Barta's bound for the XXZ model on a triangulated polyhedron with 15 vertices

For 15 spins 1/2, H = Σ (−SᵢˣSⱼˣ − SᵢʸSⱼʸ + 2 SᵢᶻSⱼᶻ) over 39 bonds: the path 1–2–…–15, 1–3, 1–5, 1–6, 2–4, 2–5, 3–6, 4–6, 4–7, 4–8, 5–8, 5–9, 6–9, 7–9, 7–13, 7–14, 8–10, 8–14, 9–13, 10–12, 10–13, 10–14, 11–14, 11–15, 12–15, 13–15. Bound the lowest energy E with total Sᶻ = 1/2, and the step from E to the lowest energy with Sᶻ = 3/2.

Bounds are rounded outwards (lower ones down, upper ones up) unless marked “about”, and the stars' minima are rounded down. Errors and the step's range come from the printed bounds.

Every exchange element is −1/2, though the graph has odd loops, so E ≥ min Hψ/ψ for any ψ > 0 on the 6435 configurations with 7 spins down. If a counts antiparallel bonds, ψ = 1 has Hψ/ψ = 19.5 − 1.5a. As a is at most 26 and averages 39×2×7×8/(15×14) = 104/5, −19.5 ≤ E ≤ −11.700.

Take ψ = tᵃ with t = 1.26. Exchanging an antiparallel bond's spins adds −½t^(the change in a) to the diagonal energy. The worst configuration at each a:
a | configurations | down spins of the worst | Hψ/ψ
26 | 192 | {1,4,5,7,10,11,13} | −6.5 − ½(4 + 22t⁻²) ≥ −15.429
24 | 1050 | {2,4,6,7,10,11,13} | −4.5 − ½(3t² + 10 + 11t⁻²) ≥ −15.346
22 | 1956 | {2,3,6,9,10,11,13} | −2.5 − ½(2t⁴ + 4t² + 12 + 4t⁻²) ≥ −15.456
20 | 1848 | {3,4,5,8,10,11,12} | −0.5 − ½(4t⁴ + 8t² + 6 + 2t⁻²) ≥ −15.522
18 | 924 | {2,4,5,8,10,11,12} | 1.5 − ½(6t⁴ + 12t²) ≥ −15.588
16 | 333 | {4…9,11} | 3.5 − ½(2t⁶ + 10t⁴ + 2 + 2t⁻²) ≥ −14.734
14 | 78 | {4…10} | 5.5 − ½(2t⁶ + 8t⁴ + 2t² + 2) ≥ −11.171
12 | 42 | {1,4…9} | 7.5 − ½(6t⁶ + 2t⁴ + 2t² + 2) ≥ −9.613
10 | 6 | {1…6,11} | 9.5 − ½(6t⁶ + 2t² + 2) ≥ −5.093
8 | 6 | {1…7} | 11.5 − ½(2t⁶ + 4t⁴ + 2) ≥ 1.457
So E ≥ −15.588. Raising t worsens the row a = 18, and lowering it a = 26. Numerically, those values of a hold 0.72% and 25% of the true state's weight.

For comparison, a star of d bonds with Sᶻ = m has its lowest level at −Δ/4 − ½√((d+1)²/4 + (Δ² − 1)m²) if |m| ≤ (d − 1)/2, where Δ = 2 is the zz coupling. Its polarized states, at Δd/4, lie higher. H is half the sum of the stars of 4 and 6 bonds around every site, with the minima −0.5 − ½√(2.5² + 3×1.5²) and −0.5 − ½√(3.5² + 3×2.5²), so E ≥ ½(−6×2.303 − 9×3.284) = −21.687.

The eigenvector certifies −14.41051 ≤ E ≤ −14.41050. Barta's and Rayleigh's bounds, each optimized, with parameters counted after symmetry and errors relative to that upper end:
  tᵃ (1 parameter): −15.464 (7.3%) and −14.176 (1.6%)
  a factor per bond and site (7 parameters): −15.277 (6.0%) and −14.242 (1.2%)
  + pairs at distance 2 (12 parameters, 0.1 s): −15.068 (4.6%) and −14.398 (0.087%)
  + all pairs (14 parameters): −15.060 (4.5%) and −14.398 (0.087%)
Rayleigh's best t is about 1.333, and at its unrounded value Barta's bound is about −19.5.

With 6 spins down, such functions give [−13.935, −13.247]. So by them alone the step lies between −13.935 + 14.398 = 0.463 and −13.247 + 15.06 = 1.813. That sector's eigenvector certifies [−13.26375, −13.26374], and the two eigenvectors narrow the difference to [1.14675, 1.14677].